Rotational levels of ²³Na⁹Be up to J = 40

For the ²Σ⁺ state of ²³Na⁹Be, with electron spin ignored, let ρ = r/(2.898 Å) > 0 be the scaled bond length and z = 1 − 1/ρ. At rotational quantum number J, in cm⁻¹,

H_J = 0.31(−d²/dρ² + J(J + 1)/ρ²) + V, V = 36900z² − 51100z³ − 70300z⁴ − 37500z⁵ + 680000z⁶.

The constant B = 0.31 belongs to the reduced mass 6.4742 u. V was fitted to B3LYP/def2-TZVPP energies from 2.49 to 3.73 Å (rms error 0.8 cm⁻¹ about its unrounded minimum) and made to keep a single well outside that range; the rounded numbers define H_J.

Bound the lowest eigenvalue E(J) for J ≤ 40, and the rotational constant B₀ = 0.31⟨1/ρ²⟩ of the J = 0 state. All claims are about this model, not about experiment.

Bounds, including the coefficients of linear ones, the range of B₀'s percentage change and any figure marked "at least", are rounded outwards (lower ones down, upper ones up). Gaps and percentages come from the printed numbers.

By Sturm's theorem V ≥ 18995z² for all z < 1. The right side is Kratzer's potential, 18995/ρ² − 37990/ρ + 18995. Its 1/ρ² term joins the centrifugal one, leaving a Coulomb problem at any J. With g = 18995/0.31 = 61274.1935 and n = ½ + √(g + (J + ½)²),

E(J) ≥ 18995·(1 − g/n²).

At J = 0, n = 248.036752 and E ≥ 76.5; at J = 40, n = 251.327518 and E ≥ 568.7. The curve 18900z², also under V and with its own g = 60967.7419, gives a lower bound β on the next level when n is raised by 1.

Trial functions ρ^p exp(−bρ) have rational moments. For J = 0 take p = 342.05 and b = 340, so that (684.1 − k)⟨zᵏ⁺¹⟩ = (4.1 − 2k)⟨zᵏ⟩ + k⟨zᵏ⁻¹⟩ and ⟨z⟩ = 0.00599, ⟨z²⟩ = 0.0014823, ⟨z³⟩ = 1.78×10⁻⁵, ⟨z⁴⟩ = 6.48×10⁻⁶, ⟨z⁵⟩ = 6.75×10⁻⁸ and ⟨z⁶⟩ = 4.71×10⁻⁸. The kinetic energy is 0.31·340²/683.1 = 52.461 and ⟨V⟩ = 54.698 − 0.909 − 0.456 − 0.003 + 0.032. The sum ε, rounded up below, is an upper bound, and with the variance σ² Temple's lower bound is ε − σ²/(β − ε).

J | Kratzer's bound | p | b | ε | σ² | β | Temple's bound
0 | 76.5 | 342.05 | 340 | 105.83 | 49.5 | 227.6 | 105.41
10 | 110.4 | 340.4 | 338 | 139.54 | 50.9 | 261 | 139.11
20 | 205.1 | 339.3 | 336 | 234.19 | 51.4 | 354.6 | 233.75
30 | 358.8 | 336.75 | 332 | 388.78 | 53.1 | 506.5 | 388.32
40 | 568.7 | 332.8 | 326 | 601.67 | 55.8 | 713.8 | 601.16

At J = 40 the gap between the bounds, relative to the rotational energy 495.8, is 6.6% with Kratzer's curve (200 ms) and 0.10% with Temple's (60 ms, given β). Mixing in the powers ρ^(p−2) to ρ^(p+2) gives [601.5694, 601.5707], or 0.00026% (3 ms, given β, p and b), and with ρ^(p−4) to ρ^(p+4) the gap is 1.0×10⁻⁶% (5 ms). Those nine functions give 105.743448 ≤ E(0) ≤ 105.743451, 139.451100 ≤ E(10) ≤ 139.451103, 234.098494 ≤ E(20) ≤ 234.098498, 388.689855 ≤ E(30) ≤ 388.689859 and 601.570467 ≤ E(40) ≤ 601.570472.

H_J is linear in λ = J(J + 1), so E is a minimum of linear functions and concave in λ. It lies above the chord from λ = 0 to 1640, and below the line given by the J = 0 trial function, whose ⟨1/ρ²⟩ is 680²/(684.1·683.1). For all 41 values of J at once,

105.743 + 0.302333λ ≤ E(J) ≤ 105.83 + 0.306744λ.

At J = 20 (λ = 420) this reads 232.72286 ≤ E ≤ 234.66248. The chord loses 1.4 there, against 29 for Kratzer's curve.

B₀ is the slope at λ = 0, so it lies between the slopes of the chords on either side. The operator is just as well defined for the unphysical λ = ±¼. Thirteen functions give E ≥ 105.66676866 at λ = −¼, E ≤ 105.74345028 at 0 and E ≥ 105.82013154 at ¼, so 0.3067250 ≤ B₀ ≤ 0.3067265. Zero-point motion thus changes the rotational constant of ²³Na⁹Be by −1.057% to −1.055%. Dunham's first-order estimate, with ω = 2√(0.31·36900) and a₁ = −51100/36900 − 2, is B + 3B²(1 + a₁)/ω = 0.3067858, too high by at least 5.9×10⁻⁵.

Concavity also makes the rigid rotor E(0) + B₀λ an upper bound. Its certified excess, beside the usual centrifugal estimate (0.31²/36900)λ², is:

J | excess | estimate
10 | [0.03209, 0.03227] | 0.031512
20 | [0.46945, 0.47009] | 0.4594
30 | [2.3078, 2.3093] | 2.2525
40 | [7.2019, 7.2045] | 7.005

At J = 40 the estimate is too low by at least 0.19.

Gaps and ratios use the printed bounds unless stated. Intermediate decimals and uncertified values are each rounded from full precision.